Two qubits with antisymmetric exchange, and one mode with bond coupling

With Pauli matrices X, Y, Z and an untruncated oscillator a, in units of a's quantum,
H = 0.5(Z₁ + Z₂) − 0.25(X₁Z₂ − Z₁X₂) + a†a + 0.4(X₁Z₂ − Z₁X₂)(a + a†).
Bound the ground energy E from below, by sums of squares and by constraints on the ground state's moments.

Bounds are rounded outwards (lower ones down, upper ones up). Gaps and percentages come from the printed numbers, unless stated otherwise.

H is real. A Ritz state with up to 10 quanta gives E ≤ −1.45928613, which is S ≈ 0.341 below the uncoupled level at −1.118. Dropping the square A†A with A = 0.4(X₁Z₂ − Z₁X₂) + a leaves −0.32 + 0.5(Z₁ + Z₂) − 0.25(X₁Z₂ − Z₁X₂) + 0.32Y₁Y₂, so E ≥ −1.5558, a gap of 0.28 S.

Any other squares A†A may be dropped too, if what remains acts on the qubits alone. Letting A combine a, a† and qubit operators of the same symmetry gives −1.4648, closing 94% of that gap. Further terms in A, the best pair first, with the runners-up in brackets:
Y₁Y₂a and Y₁Y₂a†: −1.45967, 99.6% closed (in their place, the pair with X₁Z₂a would reach about −1.46028 and that with Z₁X₂a −1.46028).

Pruned and rounded, such a certificate is H = R + Σ Qᵢⱼvᵢ†vⱼ, with Q positive semidefinite and given by its lower triangle:
v = (X₁, X₂, X₁X₂, X₁Z₂, iY₁Z₂, Z₁X₂, Z₁Z₂, a, Y₁Y₂a, Y₁Y₂a†),
Q = [0.1; −0.12, 0.146; −0.098, 0.118, 0.113; 0.131, −0.159, −0.097, 0.246; −0.063, 0.077, 0.072, −0.063, 0.048; −0.056, 0.068, 0.011, −0.17, 0.007, 0.163; 0.035, −0.042, −0.04, 0.034, −0.026, −0.004, 0.015; 0, 0, 0, 0, 0, 0, 0, 0.001; −0.058, 0.07, −0.061, −0.333, −0.04, 0.38, 0.022, 0, 0.963; −0.058, 0.07, 0.061, −0.067, 0.04, 0.02, −0.022, 0, 0, 0.036].
Expanding reproduces H's terms with oscillators, here up to adjoints:
X₁Z₂a: 0.38 + 0.02 = 0.4
Z₁X₂a: −0.333 − 0.067 = −0.4
a†a: 0.001 + 0.963 + 0.036 = 1
X₂a: 0.04 − 0.04 = 0
X₁X₂a: −0.022 + 0.022 = 0
iY₁Z₂a: 0.07 − 0.07 = 0
iZ₁Y₂a: −0.058 + 0.058 = 0
Z₁Z₂a: 0.061 − 0.061 = 0
What remains is R = −0.867 − 0.184X₁ + 0.238(Z₁ + Z₂) + 0.196X₂ + 0.24X₁X₂ − 0.25(X₁Z₂ − Z₁X₂) + 0.106Y₁Y₂ − 0.126Z₁Z₂, whose lowest eigenvalue gives E ≥ −1.488. This short version closes 70% of the first gap.

Allowing every A that is linear in the oscillator is the same as minimizing ⟨H⟩ over moments of degree 2 with all ⟨A†A⟩ ≥ 0, and gives −1.459298. An eigenstate also has ⟨[H, O]⟩ = 0, which that optimum violates. Of the most violated cases, these four gain most, with shares from unrounded bounds:
[H, Z₁Z₂a] = −0.4i(Y₁ − Y₂) + 0.5i(Y₁a − Y₂a) − Z₁Z₂a − 0.8i(Y₁a² + Y₁a†a − Y₂a² − Y₂a†a) has the mean −3.1e-4. Imposed alone, it closes under 1% of what is left.
[H, X₁X₂a] = −0.4i(Y₁ − Y₂) + 0.5i(Y₁a − Y₂a) − X₁X₂a + i(X₁Y₂a + Y₁X₂a) − 0.8i(Y₁a² + Y₁a†a − Y₂a² − Y₂a†a) has the mean −2.7e-4. Imposed alone, it closes under 1% of what is left.
[H, X₁Z₂a²] = −0.8a + 0.8Y₁Y₂a − 2X₁Z₂a² + iY₁Z₂a² has the mean 2.7e-4. Imposed alone, it closes under 1% of what is left.
[H, Z₁X₂a²] = 0.8a − 0.8Y₁Y₂a − 2Z₁X₂a² + iZ₁Y₂a² has the mean −2.7e-4. Imposed alone, it closes under 1% of what is left.
A ground state has ⟨O†[H, O]⟩ ≥ 0 as well, since O cannot lower its energy. One case limits the fourth moment:
O = a²: ⟨0.8(X₁Z₂a†²a − Z₁X₂a†²a) + 2a†²a²⟩ ≤ 0.

In the table O runs over the products whose commutator fits the degree, and ⟨Oᵢ†[H, Oⱼ]⟩ is a positive matrix. A row keeps the bound from a subset of its constraints if that came out higher.
constraints | moments | lower bound | gap/S | time
degree 2: squares | 51 | −1.459298 | 3.5e-5 | 10 ms
and [H, O] | 51 | −1.4592898 | 1.1e-5 | 10 ms
and O†[H, O] | 51 | −1.4592898* | 1.1e-5 | 40 ms
degree 4: squares alone | 125 | −1.459298 | 3.5e-5 | 40 ms
and O†[H, O] for O = a² | 125 | −1.4592878 | 4.9e-6 | 40 ms
and [H, O] | 125 | −1.45928689 | 2.2e-6 | 50 ms
and O†[H, O] | 125 | −1.45928614* | 2.9e-8 | 0.1 s
*Proved, but the solver was too inaccurate to tell whether these constraints give more.
Squares of degree 4 alone gain nothing, as their quartic terms cannot cancel. The solver's residuals are bounded with the ground state's ‖aᵏψ‖ ≤ 0.8ᵏ, which follows from taking those powers for O. Maximizing ⟨H⟩ under the last row's constraints gives E ≤ −1.4592861 with no trial state.

With ⟨H⟩ held below the Ritz bound, the sixth row encloses these moments of the equal mixture of ground states:
moment | first row's optimum (uncertified) | proved
⟨Z₁⟩ | −0.608 | [−0.6082, −0.6081]
⟨Z₂⟩ | −0.608 | [−0.6082, −0.6081]
⟨X₁Z₂⟩ | 0.758 | [0.7577, 0.7578]
⟨Z₁X₂⟩ | −0.758 | [−0.7578, −0.7577]
⟨X₁Z₂a⟩ | −0.547 | [−0.5467, −0.5466]
⟨Z₁X₂a⟩ | 0.547 | [0.5466, 0.5467]
⟨a²⟩ | 0.437 | [0.4372, 0.4373]
⟨a†a⟩ | 0.402 | [0.4022, 0.4023]